Ground-space overlaps and the gap of a qutrit chain with a matrix-product ground state

On an infinite chain with the states |0⟩, |1⟩, |2⟩, Ω has amplitudes ⋯A(s₁)A(s₂)⋯, where
A(0) = [[1,−1], [−1,1]]
A(1) = [[2,−2], [1,1]]
A(2) = [[1,1], [1,−1]]
In H = Σhᵢ, each h projects 2 adjacent sites on the kernel of their density matrix in Ω. Bound the bulk gap Δ.

All bounds are rounded outwards (lower ones down, upper ones up). Percentages come from the printed bounds.

The entries of A(s₁)A(s₂) give the 2-site states that occur in Ω:
(1,1): 2|00⟩ + |01⟩ + 4|10⟩ + 2|11⟩ + 3|21⟩ + 2|22⟩
(1,2): −2|00⟩ − 3|01⟩ + 2|02⟩ − 4|10⟩ − 6|11⟩ + 4|12⟩ − |21⟩
(2,1): −2|00⟩ − |01⟩ + 3|11⟩ + 2|12⟩ + 2|20⟩ + |21⟩
(2,2): 2|00⟩ + 3|01⟩ − 2|02⟩ − |11⟩ − 2|20⟩ − 3|21⟩ + 2|22⟩
They span 4 of 9 dimensions. Products of length 2 span all 2×2 matrices and 3 sites have exactly 4 zero-energy states. So on any longer stretch those differ only by their end indices, and Ω is the infinite chain's only one.

Lower bounds. Let εₘ be the least nonzero level of m consecutive terms with open ends. Terms more than 1 apart commute, so their products are ≥ 0, and ‖h‖ ≤ 1. Squaring the block and adding its translates, as Knabe did, then gives Δ ≥ (mεₘ − 1)/(m − 1), which no length below makes positive. Gosset and Mozgunov's weights j(m + 1 − j) on the terms give (35/32)(ε₅ − 1/7) at m = 5. A semidefinite program also finds a γ for which H² − γH splits into positive m-term pieces and positive distant products, so Δ ≥ γ.
m | largest matrix | εₘ ≥ | Gosset–Mozgunov | unknowns in the program | γ | seconds
2 | 27 | 0.2007 | none | 15 | 0.0728 | 0.02
3 | 81 | 0.1945 | none | 276 | 0.180 | 0.1
4 | 243 | 0.1909 | none | 3003 | 0.1979 | 7
5 | 729 | 0.1910 | 0.0526 | – | not run | 0.4

The transfer map E(X) = ΣA(s)XA(s)ᵀ is [[6,−4,−4,6], [2,2,0,−4], [2,0,2,−4], [3,−1,−1,3]] on X₁₁,X₁₂,X₂₁,X₂₂. From (x − 2)(x − 9)(x² − 2x + 8) = 0 its top eigenvalue is λ = 9, with left eigenvector L = [[17,−15], [−15,37]] and right R = diag(2, 1). The next in modulus is 2.83e^(±0.38πi), so the correlation length is 0.864.

Inner products of n-site ground states are entries of Eⁿ:
E²: [[38,−38,−38,86], [4,0,−4,−8], [4,−4,0,−8], [23,−17,−17,35]]
E³: [[334,−314,−314,790], [−8,−8,−16,16], [−8,−16,−8,16], [175,−161,−161,379]]
E⁴: [[3118,−2754,−2754,6886], [−48,0,−16,96], [−48,−16,0,96], [1543,−1401,−1401,3475]]
E⁵: [[28350,−24866,−24866,61398], [−32,96,64,64], [−32,64,96,64], [14079,−12449,−12449,30891]]
They fix δ = ‖G_XY G_YZ − G_XYZ‖, where G projects on the zero-energy states of adjacent stretches X, Y, Z. Following Fannes, Nachtergaele and Werner, cover the chain by blocks XY of m terms, s = |X| = |Z| sites apart. Each is at least εₘ(1 − G), and those projectors add up to an operator with gap at least 1 − 2δ. Averaging over the s placements gives Δ ≥ (s/m)εₘ(1 − 2δ):
2+1+2 sites: δ ≤ 0.739, no bound
2+2+2 sites: δ ≤ 0.219, Δ ≥ (2/3)·0.1945·0.562 ≥ 0.0728
3+2+3 sites: δ ≤ 0.214, Δ ≥ (3/4)·0.1909·0.572 ≥ 0.0818
3+3+3 sites: δ ≤ 0.0501, Δ ≥ (3/5)·0.1910·0.8998 ≥ 0.103
Nachtergaele's martingale method instead sorts an excitation by the leftmost site Z at which it leaves the ground space. If YZ has n sites and m terms, X is infinite and δ√n < 1, then Δ ≥ εₘ(1 − δ√n)²/m:
∞+2+1 sites: δ ≤ 0.215, δ√3 ≤ 0.373, Δ ≥ 0.2007·0.627²/2 ≥ 0.0394
∞+3+1 sites: δ ≤ 0.055, δ√4 ≤ 0.11, Δ ≥ 0.1945·0.89²/3 ≥ 0.0513
∞+4+1 sites: δ ≤ 0.0228, δ√5 ≤ 0.051, Δ ≥ 0.1909·0.949²/4 ≥ 0.0429
∞+5+1 sites: δ ≤ 0.00425, δ√6 ≤ 0.011, Δ ≥ 0.1910·0.989²/5 ≥ 0.0373

One site has density matrix [[252,140,−124], [140,255,−64], [−124,−64,132]]/639. A single mode Σₓe^(ikx)(Oₓ − ⟨O⟩)Ω is orthogonal to Ω, so Δ is at most its energy f/S, where f and S are the Fourier sums over all x of ⟨O₀†HOₓ⟩ and of the connected Cₓ = ⟨O₀†Oₓ⟩. Cₓ and S come from unrounded values:
O | ⟨O⟩ | C₀, C₁, C₂ | f | k | S | Δ ≤
|0⟩⟨0| | 28/71 | 0.239, 0.0197, 0.0197 | 0.320 + 0.0191 cos k | 0 | 0.319 | 1.07
|0⟩⟨1| | 140/639 | 0.351, 0.0633, −0.00472 | 0.478 + 0.0880 cos k | 0 | 0.471 | 1.21
|0⟩⟨2| | −124/639 | 0.169, −0.00149, 0.0103 | 0.224 − 0.0312 cos k | 0 | 0.183 | 1.06
|1⟩⟨0| | 140/639 | 0.346, 0.0633, −0.00472 | 0.192 + 0.00198 cos k | 0 | 0.466 | 0.417
|1⟩⟨1| | 85/213 | 0.240, −0.000842, 0.0166 | 0.2564 − 0.01603 cos k | 0 | 0.2762 | 0.871
|1⟩⟨2| | −64/639 | 0.197, 0.00388, −0.0135 | 0.1146 − 0.01098 cos k | π/3 | 0.2203 | 0.496
|2⟩⟨0| | −124/639 | 0.357, −0.00149, 0.0103 | 0.456 − 0.0711 cos k | 0 | 0.371 | 1.04
|2⟩⟨1| | −64/639 | 0.389, 0.00388, −0.0135 | 0.4222 − 0.03719 cos k | π/3 | 0.4128 | 0.978
|2⟩⟨2| | 44/213 | 0.164, 0.00671, −0.000631 | 0.240 + 0.0328 cos k | π | 0.151 | 1.38
Optimizing a plane wave of one tensor that replaces the A's on 1, 2, 3, 4, 5 sites (8, 24, 72, 216, 648 parameters, 2 s) gives Δ ≤ 0.2065, 0.2018, 0.2009, 0.2007, 0.2007 at k = 5π/16, π/3, π/3, π/3, π/3.

So 0.1979 ≤ Δ ≤ 0.2007, a width of 1.4% of the upper bound. Overlapping blocks reach 51% of the upper bound, and the martingale method 26%.